Which solvable potential comes closest to a Gaussian shell in two dimensions?

In the continuum in two dimensions, H = −∇² + V(r) (ħ = 1, mass ½), with V(r) = −40e^(−(r − 5)²). With n radial nodes, bound the levels (n = 0, |m| = 1), (n = 0, |m| = 2), (n = 1, |m| = 1) and (n = 2, m = 0) by pointwise comparison with solvable potentials. Errors, in brackets, are relative to the binding energy.

Bounds are rounded outwards (lower ones down, upper ones up). Errors and the gap come from the printed numbers.

Let U be V plus the centrifugal term. If U − W ≥ c everywhere, min–max puts each level above c plus W's level, and U − W ≤ c puts it below. Each c is proved in interval arithmetic, for rounded parameters. Only some of the forms tried are listed. On each side the last is the best, leaving aside any that barely improves on a simpler one. Errors are measured from the middle of the node count's interval.

For n = 0, |m| = 1, U = −40e^(−(r − 5)²) + 0.75/r², and a validated node count gives −34.023 < E < −34.022.
- The Coulomb form, W = s(s − 1)/r² − b/r, has the level −b²/(2n + 2s)². With s = 1.5 and b = 0.888: W = 0.75/r² − 0.888/r and U − W ≥ −39.83, tightest at r ≈ 5.0. Adding −(0.888/3)² ≈ −0.09 gives E ≥ −40.0 (18%).
- The Morse form, W = α²b²(e^(−2α(r − s)) − 2e^(−α(r − s))), has the level −α²(b − n − ½)² if b > n + ½, on the whole line, which only lowers it. With α = 0.16, s = 4.91 and b = 39.4: W = 39.740416[e^(−0.32(r − 4.91)) − 2e^(−0.16(r − 4.91))] and U − W ≥ −0.24, tightest at r ≈ 0.38, 5.0 and ∞. Adding −(0.16·38.9)² ≈ −38.74 gives E ≥ −39.0 (15%).
- From below, the search found no gain from moving s away from 1.5 in the Coulomb form.
- Kratzer, with s = 66 and b = 1836: W = 4290/r² − 1836/r and U − W ≤ 176.88, tightest at r ≈ 3.9 and 6.5. Adding −(1836/132)² ≈ −193.46 gives E ≤ −16.5 (52%).
- The pseudoharmonic form, W = s(s − 1)/r² + b²r², has the level b(4n + 2s + 1). With s = 66 and b = 2.66: W = 4290/r² + 7.0756r² and U − W ≤ −386.24, tightest at r ≈ 4.5 and 5.7. Adding 2.66·133 ≈ 353.78 gives E ≤ −32.4 (4.8%).
- The trigonometric Rosen–Morse form, W = s(s − 1)α²/sin²(αr) − bα cot(αr), has the level −b²/(2n + 2s)² + α²(n + s)² inside a wall at π/α. With α = 0.31, s = 63.2 and b = 51: W = 377.772944/sin²(0.31r) − 15.81 cot(0.31r) and U − W ≤ −417.422, tightest at r ≈ 4.7 and 5.3. Adding 19.592² − (51/126.4)² ≈ 383.684 gives E ≤ −33.73 (0.86%).
The gap is 15%. This is how far the two best curves lie from U:
r | 4.4 | 4.7 | 5 | 5.3 | 5.6
probability inside r | 2% | 16% | 50% | 84% | 98%
Morse, below | 11.82 | 3.41 | 0.002 | 3.30 | 11.66
trigonometric Rosen–Morse, above | 1.53 | 0.002 | 0.16 | 0.001 | 1.37

For n = 0, |m| = 2, U = −40e^(−(r − 5)²) + 3.75/r², and a validated node count gives −33.901 < E < −33.900.
- Coulomb, with s = 2.5 and b = 2.47: W = 3.75/r² − 2.47/r and U − W ≥ −39.51, tightest at r ≈ 5.0. Adding −(2.47/5)² ≈ −0.24 gives E ≥ −39.8 (17%).
- Morse, with α = 0.17, s = 5.03 and b = 37: W = 39.5641[e^(−0.34(r − 5.03)) − 2e^(−0.17(r − 5.03))] and U − W ≥ −0.29, tightest at r ≈ 0.62, 5.0 and ∞. Adding −(0.17·36.5)² ≈ −38.50 gives E ≥ −38.8 (14%).
- Kratzer, with s = 70.1 and b = 2060: W = 4843.91/r² − 2060/r and U − W ≤ 198.16, tightest at r ≈ 3.9 and 6.5. Adding −(2060/140.2)² ≈ −215.89 gives E ≤ −17.7 (48%).
- Pseudoharmonic, with s = 70 and b = 2.81: W = 4830/r² + 7.8961r² and U − W ≤ −429.243, tightest at r ≈ 4.6. Adding 2.81·141 ≈ 396.210 gives E ≤ −33.03 (2.6%).
- Trigonometric Rosen–Morse, with α = 0.31, s = 63.2 and b = 50.4: W = 377.772944/sin²(0.31r) − 15.624 cot(0.31r) and U − W ≤ −417.303, tightest at r ≈ 4.7 and 5.3. Adding 19.592² − (50.4/126.4)² ≈ 383.687 gives E ≤ −33.61 (0.86%).

For n = 1, |m| = 1, U = −40e^(−(r − 5)²) + 0.75/r², and a validated node count gives −22.940 < E < −22.939.
- Morse, with α = 0.17, s = 4.64 and b = 37.1: W = 39.778249[e^(−0.34(r − 4.64)) − 2e^(−0.17(r − 4.64))] and U − W ≥ −0.34, tightest at r ≈ 0.37, 5.0 and ∞. Adding −(0.17·35.6)² ≈ −36.63 gives E ≥ −37.0 (61%).
- Kratzer, with s = 66 and b = 1836: W = 4290/r² − 1836/r and U − W ≤ 176.88, tightest at r ≈ 3.9 and 6.5. Adding −(1836/134)² ≈ −187.73 gives E ≤ −10.8 (53%).
- Pseudoharmonic, with s = 66 and b = 2.66: W = 4290/r² + 7.0756r² and U − W ≤ −386.24, tightest at r ≈ 4.5. Adding 2.66·137 ≈ 364.42 gives E ≤ −21.8 (5.0%).
- Trigonometric Rosen–Morse, with α = 0.29, s = 62.7 and b = 279: W = 325.348419/sin²(0.29r) − 80.91 cot(0.29r) and U − W ≤ −358.462, tightest at r ≈ 4.5 and 5.6. Adding 18.473² − (279/127.4)² ≈ 336.456 gives E ≤ −22.00 (4.1%).

For n = 2, m = 0, U = −40e^(−(r − 5)²) − 0.25/r², and a validated node count gives −13.62 < E < −13.61.
- The Pöschl–Teller form, W = α²s(s − 1)/sinh²(αr) − α²b(b + 1) sech²(αr), has the level −α²(b − s − 2n)² if b > s + 2n. With α = 0.031, s = 0.5 and b = 205: W = −0.00024025/sinh²(0.031r) − 40.58303 sech²(0.031r) and U − W ≥ −0.38, tightest at r ≈ 5.0 and ∞. Adding −(0.031·200.5)² ≈ −38.63 gives E ≥ −39.1 (187%).
- Pseudoharmonic, with s = 59.2 and b = 2.4: W = 3445.44/r² + 5.76r² and U − W ≤ −317.22, tightest at r ≈ 4.4 and 5.8. Adding 2.4·127.4 ≈ 305.76 gives E ≤ −11.4 (16%).
- Trigonometric Rosen–Morse, with α = 0.28, s = 59.9 and b = 355: W = 276.603824/sin²(0.28r) − 99.4 cot(0.28r) and U − W ≤ −303.72, tightest at r ≈ 4.3 and 5.7. Adding 17.332² − (355/123.8)² ≈ 292.18 gives E ≤ −11.5 (16%).

By these comparisons, the step from (n = 0, |m| = 2) up to (n = 1, |m| = 1) is between −4 and 17, which leaves their order open.